Masses 1, 5, 5 and 5 with charges 1, 1, 1 and 2 in a 2D trap, at coupling 0.2

In the 2D continuum (ħ = 1), with no exchange symmetry imposed,
H = p₁²/2 + p₂²/10 + p₃²/10 + p₄²/10 + r₁²/2 + r₂²/2 + r₃²/2 + r₄² + 0.2/r₁₂ + 0.2/r₁₃ + 0.4/r₁₄ + 0.2/r₂₃ + 0.4/r₂₄ + 0.4/r₃₄.
Bound the lowest energy E.

Final and intermediate bounds are rounded outwards (lower ones down, upper ones up), with their coefficients rounded in the safe direction. Gaps come from the printed bounds.

1. No repulsion. Dropping the positive repulsion leaves independent oscillators, so E ≥ (1 + √5/5 + √5/5 + √10/5) ≥ 2.526.

2. Tangents. By convexity in r², g/r ≥ 3g/(2d) − gr²/(2d³):
d = 1.4: 0.2/r₁₂ ≥ 0.2142 − 0.073r₁₂²/2
d = 1.4: 0.2/r₁₃ ≥ 0.2142 − 0.073r₁₃²/2
d = 1.3: 0.4/r₁₄ ≥ 0.4615 − 0.183r₁₄²/2
d = 1.2: 0.2/r₂₃ ≥ 0.25 − 0.116r₂₃²/2
d = 1.1: 0.4/r₂₄ ≥ 0.5454 − 0.301r₂₄²/2
d = 1.1: 0.4/r₃₄ ≥ 0.5454 − 0.301r₃₄²/2
The potential is then at least 2.2307 + Σ Kᵢⱼrᵢ·rⱼ/2, with K = [0.671, 0.073, 0.073, 0.183; 0.073, 0.51, 0.116, 0.301; 0.073, 0.116, 0.51, 0.301; 0.183, 0.301, 0.301, 1.215].

3. A sum of squares. For symmetric B and the mass matrix M, Σ ‖(∇ⱼ + (Br)ⱼ)ψ‖²/(2mⱼ) ≥ 0 says that the kinetic energy plus r·BM⁻¹Br/2 is at least Σ Bᵢᵢ/mᵢ. B = [0.8, 0.06, 0.06, 0.14; 0.06, 1.51, 0.14, 0.36; 0.06, 0.14, 1.51, 0.36; 0.14, 0.36, 0.36, 2.37] leaves
K − BM⁻¹B = [0.02564, −0.00488, −0.00488, −0.004; −0.00488, 0.02054, 0.00192, 0.00316; −0.00488, 0.00192, 0.02054, 0.00316; −0.004, 0.00316, 0.00316, 0.02018],
which is diagonally dominant, hence nonnegative. Dropping it, E ≥ 2.2307 + (0.8 + 1.51/5 + 1.51/5 + 2.37/5) ≥ 4.108.

4. A Gaussian trial state. In exp(−r·Cr/20), ⟨pᵢ²⟩ = Cᵢᵢ/10, and each Cartesian component has the covariance 5C⁻¹. A component of rᵢⱼ has the variance σ² = 5(C⁻¹ᵢᵢ + C⁻¹ⱼⱼ − 2C⁻¹ᵢⱼ), and ⟨1/rᵢⱼ⟩ = √(π/2)/σ. Take C = [7, 1, 1, 2; 1, 13, 2, 4; 1, 2, 13, 4; 2, 4, 4, 22], whose leading minors are 7, 90, 1133, 22154, with C⁻¹ = [3278, −154, −154, −242; −154, 1832, −182, −286; −154, −182, 1832, −286; −242, −286, −286, 1133]/22154.
Kinetic energy: 0.05(7 + 13/5 + 13/5 + 22/5) = 0.83
Trap: 5(3278 + 1832 + 1832 + 2·1133)/22154 ≤ 2.0782
Repulsion: √(2215.4π)·(0.2/√5418 + 0.2/√5418 + 0.4/√4895 + 0.2/√4028 + 0.4/√3537 + 0.4/√3537) ≤ 2.3155
So E ≤ 0.83 + 2.0782 + 2.3155 ≤ 5.224.

Result: 4.108 ≤ E ≤ 5.224. The gap is 41.4% of the trial energy's rise above step 1, 2.698.

Second case. With no exchange symmetry imposed,
H = p₁²/2 + p₂²/10 + p₃²/10 + p₄²/10 + r₁²/2 + r₂²/2 + r₃²/2 + r₄² + 0.5/r₁₂ + 0.5/r₁₃ + 1/r₁₄ + 0.5/r₂₃ + 1/r₂₄ + 1/r₃₄.

1. No repulsion. As in the last case.

2. Tangents. By convexity in r², g/r ≥ 3g/(2d) − gr²/(2d³):
d = 1.6: 0.5/r₁₂ ≥ 0.4687 − 0.123r₁₂²/2
d = 1.6: 0.5/r₁₃ ≥ 0.4687 − 0.123r₁₃²/2
d = 1.5: 1/r₁₄ ≥ 1 − 0.297r₁₄²/2
d = 1.4: 0.5/r₂₃ ≥ 0.5357 − 0.183r₂₃²/2
d = 1.4: 1/r₂₄ ≥ 1.0714 − 0.365r₂₄²/2
d = 1.4: 1/r₃₄ ≥ 1.0714 − 0.365r₃₄²/2
The potential is then at least 4.6159 + Σ Kᵢⱼrᵢ·rⱼ/2, with K = [0.457, 0.123, 0.123, 0.297; 0.123, 0.329, 0.183, 0.365; 0.123, 0.183, 0.329, 0.365; 0.297, 0.365, 0.365, 0.973].

3. A sum of squares. B = [0.65, 0.1, 0.1, 0.26; 0.1, 1.1, 0.28, 0.5; 0.1, 0.28, 1.1, 0.5; 0.26, 0.5, 0.5, 1.99] leaves
K − BM⁻¹B = [0.01698, 0.0044, 0.0044, 0.00452; 0.0044, 0.01132, −0.0002, 0.002; 0.0044, −0.0002, 0.01132, 0.002; 0.00452, 0.002, 0.002, 0.01338],
which is diagonally dominant, hence nonnegative. Dropping it, E ≥ 4.6159 + (0.65 + 1.1/5 + 1.1/5 + 1.99/5) ≥ 6.103.

4. A Gaussian trial state. Take C = [6, 1, 1, 3; 1, 10, 3, 6; 1, 3, 10, 6; 3, 6, 6, 18], whose leading minors are 6, 59, 532, 6237, with C⁻¹ = [1134, 0, 0, −189; 0, 792, −99, −231; 0, −99, 792, −231; −189, −231, −231, 532]/6237.
Kinetic energy: 0.05(6 + 10/5 + 10/5 + 18/5) = 0.68
Trap: 5(1134 + 792 + 792 + 2·532)/6237 ≤ 3.0320
Repulsion: √(623.7π)·(0.5/√1926 + 0.5/√1926 + 1/√2044 + 0.5/√1782 + 1/√1786 + 1/√1786) ≤ 4.6069
So E ≤ 0.68 + 3.0320 + 4.6069 ≤ 8.319.

Result: 6.103 ≤ E ≤ 8.319. The gap is 38.3% of the trial energy's rise above step 1, 5.793.